Single positivity conditions for spinless fermions on a triangle with three tails

The c are fermion operators, and n = c†c. There are N particles. Enclose the lowest eigenvalue E₀ of
  H = 8n₁n₂ + 8n₁n₃ + 2n₁n₄ + 8n₂n₃ + 2n₂n₅ + 2n₃n₆ + (c†₁c₂ + c†₁c₃ − c†₁c₄ + c†₂c₃ − c†₂c₅ − c†₃c₆ + h.c.); N = 4

H is unchanged by complex conjugation and the site permutations (1 2 3)(4 5 6) and (1 2)(4 5). Average the ground state over the group that these generate, and write ≃ between operators that then have equal means. Then H ≃ 6c†₁c₂ − 6c†₁c₄ + 24n₁n₂ + 6n₁n₄. The aim is to write this as a constant plus positive multiples of operators P with ⟨P⟩ ≥ 0. Below, |A|² is A†A. The standard conditions D, Q and G are A†A for A made of cc, c†c† and c†c, while T1 and T2 are A†A + AA† for ccc and c†cc.

With inequalities on single sites and bonds, the operators are
  P₁ = Σn − 4 ≃ −4 + 3n₁ + 3n₄ (mean 0)
  P₂ = n₁n₂ (D)
  P₃ = (1 − n₁)(1 − n₂) = 1 − n₁ − n₂ + n₁n₂ ≃ 1 − 2n₁ + n₁n₂ (Q)
  P₄ = |n₁(1 − n₂) + c†₁c₂|² = n₁ + n₂ − 2n₁n₂ + (c†₁c₂ + h.c.) ≃ 2n₁ + 2c†₁c₂ − 2n₁n₂
  P₅ = (1 − n₁)(1 − n₄) = 1 − n₁ − n₄ + n₁n₄ (Q)
  P₆ = |2n₁(1 − n₄) − c†₁c₄|² = 4n₁ + n₄ − 5n₁n₄ − (2c†₁c₄ + h.c.) ≃ 4n₁ + n₄ − 4c†₁c₄ − 5n₁n₄
Then 4H ≃ 16P₁ + 99P₂ + 21P₃ + 12P₄ + 54P₅ + 6P₆ − 11, so E₀ ≥ −11/4 = −2.75.

Allowing triangles too, the new operators are
  P₇ = |5n₁(1 − n₄) − c†₁c₄|² = 25n₁ + n₄ − 26n₁n₄ − (5c†₁c₄ + h.c.) ≃ 25n₁ + n₄ − 10c†₁c₄ − 26n₁n₄
  P₈ = |c₁ + c₂ + c₃|² = n₁ + n₂ + n₃ + (c†₁c₂ + c†₁c₃ + c†₂c₃ + h.c.) ≃ 3n₁ + 6c†₁c₂
  P₉ = n₁n₂n₃ + (1 − n₁)(1 − n₂)(1 − n₃) = 1 − n₁ − n₂ − n₃ + n₁n₂ + n₁n₃ + n₂n₃ ≃ 1 − 3n₁ + 3n₁n₂ (T1)
Then 5H ≃ 35P₁ + 33P₂ + 108P₅ + 3P₇ + 5P₈ + 29P₉ + 3, so E₀ ≥ 3/5 = 0.6.

For an upper bound, take the product (unnormalized; a ket lists its sites' occupations, and its own creation operators stand in the order of those sites):
  |10⟩ + 7|01⟩ on sites 1 and 4, with ⟨c†₁c₄⟩ = 7/50, ⟨n₁⟩ = 1/50, ⟨n₁n₄⟩ = 0
  |1110⟩ − |1101⟩ − 7|1011⟩ + 7|0111⟩ on sites 2, 3, 5 and 6, with ⟨c†₂c₃⟩ = −49/100, ⟨c†₂c₅⟩ = ⟨c†₃c₆⟩ = 7/100, ⟨n₂⟩ = ⟨n₃⟩ = 51/100, ⟨n₂n₃⟩ = 1/50, ⟨n₂n₅⟩ = ⟨n₃n₆⟩ = 1/2
The blocks are created one after another. Between two of them, hopping has mean 0, and densities are independent. This gives −2·(7/50) + 2·(−49/100) − 4·(7/100) = −77/50 from the hopping and 16·(1/50)·(51/100) + 8·(1/50) + 4·(1/2) = 1452/625 from the interaction. So ⟨H⟩ = 0.7832.

Hence 0.6 ≤ E₀ ≤ 0.7832, a gap of 12% of the energy that the trial state gains by hopping (1.54). Numerically (uncertified) E₀ ≈ 0.7628, so the lower bound has 89% of the slack.